Binary alloy on the two-layer bcc(110) film, with V₁, V₁′, V₂, V₂′ and V₃

The infinite two-layer bcc(110) film consists of the integer points (x, y, z) with z = 0 or 1 and x + y + z even, with metric R² = x² + 2y² + 2z². Each site has an occupation n = 0 or 1, and H = Σ V nᵢnⱼ, counting each pair once, with couplings labelled by symmetry class. A solute atom has n = 1, and a host atom n = 0.

class | R² | example | pairs per site
1 | 3 | (0,0,0) to (1,1,0), Δz = 0 | 2
1′ | 3 | (0,0,0) to (1,0,1), Δz = ±1 | 1
2 | 4 | (0,0,0) to (0,1,1), Δz = ±1 | 1
2′ | 4 | (0,0,0) to (2,0,0), Δz = 0 | 1
3 | 8 | (0,0,0) to (2,1,1), Δz = ±1 | 2

Bound the least energy per site E₀ at each concentration θ from 0 to 1/2, for (V₁, V₁′, V₂, V₂′, V₃) = (8, 1, 2, 4, 8), (10, 10, 9, 7, 8), (10, 5, 5, 3, 1), (3, 2, 3, 1, 3) and (12, 6, 10, 1, 3).

With spatial averages θ = ⟨n⟩ and P = ⟨nᵢnⱼ⟩, the energy per site is E = 2V₁P₁ + V₁′P₁′ + V₂P₂ + V₂′P₂′ + 2V₃P₃. An inequality that holds in every state of a small cluster can be averaged over all the cluster's symmetry images. That makes it a linear constraint on these moments in any configuration, periodic or not. Below, a, b, c, … are the values on a cluster's sites, in order, and brackets give the classes of their pairs. Coexisting domains of two structures attain the chord between their points (θ, E). Kanamori's method proves a chord to be E₀ by writing E minus the chord as a sum of nonnegative terms.

For (8, 1, 2, 4, 8), E = 16P₁ + P₁′ + 2P₂ + 4P₂′ + 16P₃. A search of periodic cells suggests these structures, with moments (θ, P₁, P₁′, P₂, P₂′, P₃):
I: the pure host; (0, 0, 0, 0, 0, 0); E = 0
II: solute atoms only where 2x + z ≡ 0 mod 6 (6-site cell); (1/6, 0, 0, 0, 0, 0); E = 0
III: solute atoms only at (0,0,0), (1,2,1), with periods (2,2,0), (2,−2,0) (8-site cell); (1/4, 0, 1/8, 0, 0, 0); E = 1/8
IV: solute atoms only where x ≡ 0 mod 3 (6-site cell); (1/3, 0, 0, 1/3, 0, 0); E = 2/3
V: solute atoms only where y ≡ 0 mod 2 (4-site cell); (1/2, 0, 1/2, 0, 1/2, 0); E = 5/2

Chord I–II is exact, as E = 16P₁ + P₁′ + 2P₂ + 4P₂′ + 16P₃ ≥ 0.
On the octahedron a (0,0,0), b (2,0,0), c (1,1,0), d (1,0,1), e (0,1,1), f (2,1,1) [ac, bc, de, df in class 1; ad, bd, ce, cf in 1′; ae, bf, cd in 2; ab, ef in 2′; af, be in 3], the integer N = a+b+c+d+e+f has ⟨N⟩ = 6θ and ⟨N²⟩ = 6θ + 8P₁ + 8P₁′ + 6P₂ + 4P₂′ + 4P₃, so (N−1)(N−2) ≥ 0 gives L₁ = 1 − 6θ + 4P₁ + 4P₁′ + 3P₂ + 2P₂′ + 2P₃ ≥ 0.
Chord II–III is exact, as E − ((3/2)θ − 1/4) = (1/4)L₁ + 15P₁ + (5/4)P₂ + (7/2)P₂′ + (31/2)P₃ ≥ 0.
On the tetrahedron a (0,0,0), b (2,0,0), c (1,1,0), d (1,0,1) [ac, bc in 1; ad, bd in 1′; cd in 2; ab in 2′], N = a+b+c−d has ⟨N⟩ = 2θ and ⟨N²⟩ = 4θ + 4P₁ − 4P₁′ − 2P₂ + 2P₂′, so N(N−1) ≥ 0 gives L₂ = θ + 2P₁ − 2P₁′ − P₂ + P₂′ ≥ 0.
On a (0,0,0), b (2,0,0), c (1,1,0), d (0,1,1), e (2,1,1) [ac, bc in 1; cd, ce in 1′; ad, be in 2; ab, de in 2′; ae, bd in 3], N = a+b+c+d+e has ⟨N⟩ = 5θ and ⟨N²⟩ = 5θ + 4P₁ + 4P₁′ + 4P₂ + 4P₂′ + 4P₃, so (N−1)(N−2) ≥ 0 gives L₃ = 1 − 5θ + 2P₁ + 2P₁′ + 2P₂ + 2P₂′ + 2P₃ ≥ 0.
Chord III–IV is exact, as E − ((13/2)θ − 3/2) = L₂ + (3/2)L₃ + 11P₁ + 13P₃ ≥ 0.
On the tetrahedron a (0,0,0), b (2,0,0), c (1,1,0), d (0,1,1) [ac, bc in 1; cd in 1′; ad in 2; ab in 2′; bd in 3], N = a+b+c+d has ⟨N⟩ = 4θ and ⟨N²⟩ = 4θ + 4P₁ + 2P₁′ + 2P₂ + 2P₂′ + 2P₃, so (N−1)(N−2) ≥ 0 gives L₄ = 1 − 4θ + 2P₁ + P₁′ + P₂ + P₂′ + P₃ ≥ 0.
Chord IV–V is exact, as E − (11θ − 3) = L₂ + 3L₄ + 8P₁ + 13P₃ ≥ 0.

The formation energies E − 39θ are −13/2 (II), −77/8 (III), −37/3 (IV) and −17 (V). A linear program at fixed θ also bounds E₀, starting from the range that the one-site moment leaves each term alone (Fréchet's inequalities). The table gives its bound at the θ of II, III, IV and V as larger clusters are admitted, and the worst gap there, relative to the 29/4 by which V beats a random arrangement with the same θ, which has E = 39/4.

θ | 1/6 | 1/4 | 1/3 | 1/2 | gap
each term alone (Fréchet) | 0 | 0 | 0 | 0 | 34%
plus L on ≤ 4 sites | 0 | 0 | 2/3 | 5/2 | 1.7%
plus L on ≤ 5 sites | 0 | 1/8 | 2/3 | 5/2 | 0
plus L on ≤ 6 sites | 0 | 1/8 | 2/3 | 5/2 | 0

For (10, 10, 9, 7, 8), E = 20P₁ + 10P₁′ + 9P₂ + 7P₂′ + 16P₃. The candidates are:
I: θ = 0, E = 0
II: θ = 1/6, E = 0
III: θ = 1/4, E = 5/4
VI: solute atoms only where x + 3z ≡ 0, 2 mod 6 (12-site cell); (1/3, 0, 1/6, 0, 1/6, 0); E = 17/6
V: θ = 1/2, E = 17/2

Chord I–II is exact, as E = 20P₁ + 10P₁′ + 9P₂ + 7P₂′ + 16P₃ ≥ 0.
Chord II–III is exact, as E − (15θ − 5/2) = (5/2)L₁ + 10P₁ + (3/2)P₂ + 2P₂′ + 11P₃ ≥ 0.
Chord III–VI is exact, as E − (19θ − 7/2) = (3/2)L₁ + 2L₃ + 10P₁ + (1/2)P₂ + 9P₃ ≥ 0.
On the rhombus a (0,0,0), b (1,1,0), c (−1,0,1), d (0,1,1) [ab, cd in 1; ac, bd in 1′; ad in 2; bc in 3], N = a+b+c+d has ⟨N⟩ = 4θ and ⟨N²⟩ = 4θ + 4P₁ + 4P₁′ + 2P₂ + 2P₃, so (N−1)(N−2) ≥ 0 gives L₅ = 1 − 4θ + 2P₁ + 2P₁′ + P₂ + P₃ ≥ 0.
Chord VI–V is exact, as E − (34θ − 17/2) = 7L₄ + (3/2)L₅ + 3P₁ + (1/2)P₂ + (15/2)P₃ ≥ 0.
The formation energies E − 62θ are −31/3 (II), −57/4 (III), −107/6 (VI) and −45/2 (V). At θ = 1/2 the linear program's bound, with Fréchet's inequalities always kept, drops from 17/2 to 59/8 without L₄ and 8 without L₅. No other single L matters there.

For (10, 5, 5, 3, 1), E = 20P₁ + 5P₁′ + 5P₂ + 3P₂′ + 2P₃. The candidates are:
I: θ = 0, E = 0
II: θ = 1/6, E = 0
VII: solute atoms only where x + 2y ≡ 0 mod 4 (8-site cell); (1/4, 0, 0, 0, 0, 1/4); E = 1/2
VIII: solute atoms only where x − z ≡ 0 mod 3 (6-site cell); (1/3, 0, 1/6, 0, 0, 1/6); E = 7/6
V: θ = 1/2, E = 4

Chord I–II is exact, as E = 20P₁ + 5P₁′ + 5P₂ + 3P₂′ + 2P₃ ≥ 0.
Chord II–VII is exact, as E − (6θ − 1) = L₁ + 16P₁ + P₁′ + 2P₂ + P₂′ ≥ 0.
On the tetrahedron a (0,0,0), b (1,1,0), c (1,0,1), d (0,1,1) [ab, cd in 1; ac, bd in 1′; ad, bc in 2], N = a+b+c+d has ⟨N⟩ = 4θ and ⟨N²⟩ = 4θ + 4P₁ + 4P₁′ + 4P₂, so (N−1)(N−2) ≥ 0 gives L₆ = 1 − 4θ + 2P₁ + 2P₁′ + 2P₂ ≥ 0.
Chord VII–VIII is exact, as E − (8θ − 3/2) = L₁ + (1/2)L₆ + 15P₁ + P₂ + P₂′ ≥ 0.
On (0,0,0), (2,0,0), (1,1,0) [ac, bc in 1; ab in 2′], (a+b+c−1)(a+b+c−2) ≥ 0 gives L₇ = 1 − 3θ + 2P₁ + P₂′ ≥ 0.
Chord VIII–V is exact, as E − (17θ − 9/2) = 2L₄ + (3/2)L₆ + L₇ + 11P₁ ≥ 0.
The formation energies E − 35θ are −35/6 (II), −33/4 (VII), −21/2 (VIII) and −27/2 (V). At θ = 1/2 the linear program's bound drops from 4 to 15/4 without L₆ and 7/2 without L₇. No other single L matters there.

For (3, 2, 3, 1, 3), E = 6P₁ + 2P₁′ + 3P₂ + P₂′ + 6P₃. The candidates are:
I: θ = 0, E = 0
II: θ = 1/6, E = 0
VI: θ = 1/3, E = 1/2
V: θ = 1/2, E = 3/2

Chord I–II is exact, as E = 6P₁ + 2P₁′ + 3P₂ + P₂′ + 6P₃ ≥ 0.
Chord II–VI is exact, as E − (3θ − 1/2) = (1/2)L₁ + 4P₁ + (3/2)P₂ + 5P₃ ≥ 0.
Chord VI–V is exact, as E − (6θ − 3/2) = L₄ + (1/2)L₅ + 3P₁ + (3/2)P₂ + (9/2)P₃ ≥ 0.
The formation energies E − 18θ are −3 (II), −11/2 (VI) and −15/2 (V).

For (12, 6, 10, 1, 3), E = 24P₁ + 6P₁′ + 10P₂ + P₂′ + 6P₃. The candidates are:
I: θ = 0, E = 0
II: θ = 1/6, E = 0
IX: solute atoms only where 2x + z ≡ 0 mod 4 (4-site cell); (1/4, 0, 0, 0, 1/4, 0); E = 1/4
VI: θ = 1/3, E = 7/6
V: θ = 1/2, E = 7/2

Chord I–II is exact, as E = 24P₁ + 6P₁′ + 10P₂ + P₂′ + 6P₃ ≥ 0.
Chord II–IX is exact, as E − (3θ − 1/2) = (1/2)L₁ + 22P₁ + 4P₁′ + (17/2)P₂ + 5P₃ ≥ 0.
Chord IX–VI is exact, as E − (11θ − 5/2) = (1/2)L₁ + 2L₅ + 18P₁ + (13/2)P₂ + 3P₃ ≥ 0.
Chord VI–V is exact, as E − (14θ − 7/2) = L₄ + (5/2)L₅ + 17P₁ + (13/2)P₂ + (5/2)P₃ ≥ 0.
The formation energies E − 47θ are −47/6 (II), −23/2 (IX), −29/2 (VI) and −20 (V).

The searches whose results were kept took 0.01 s, with candidate clusters and inequalities already listed.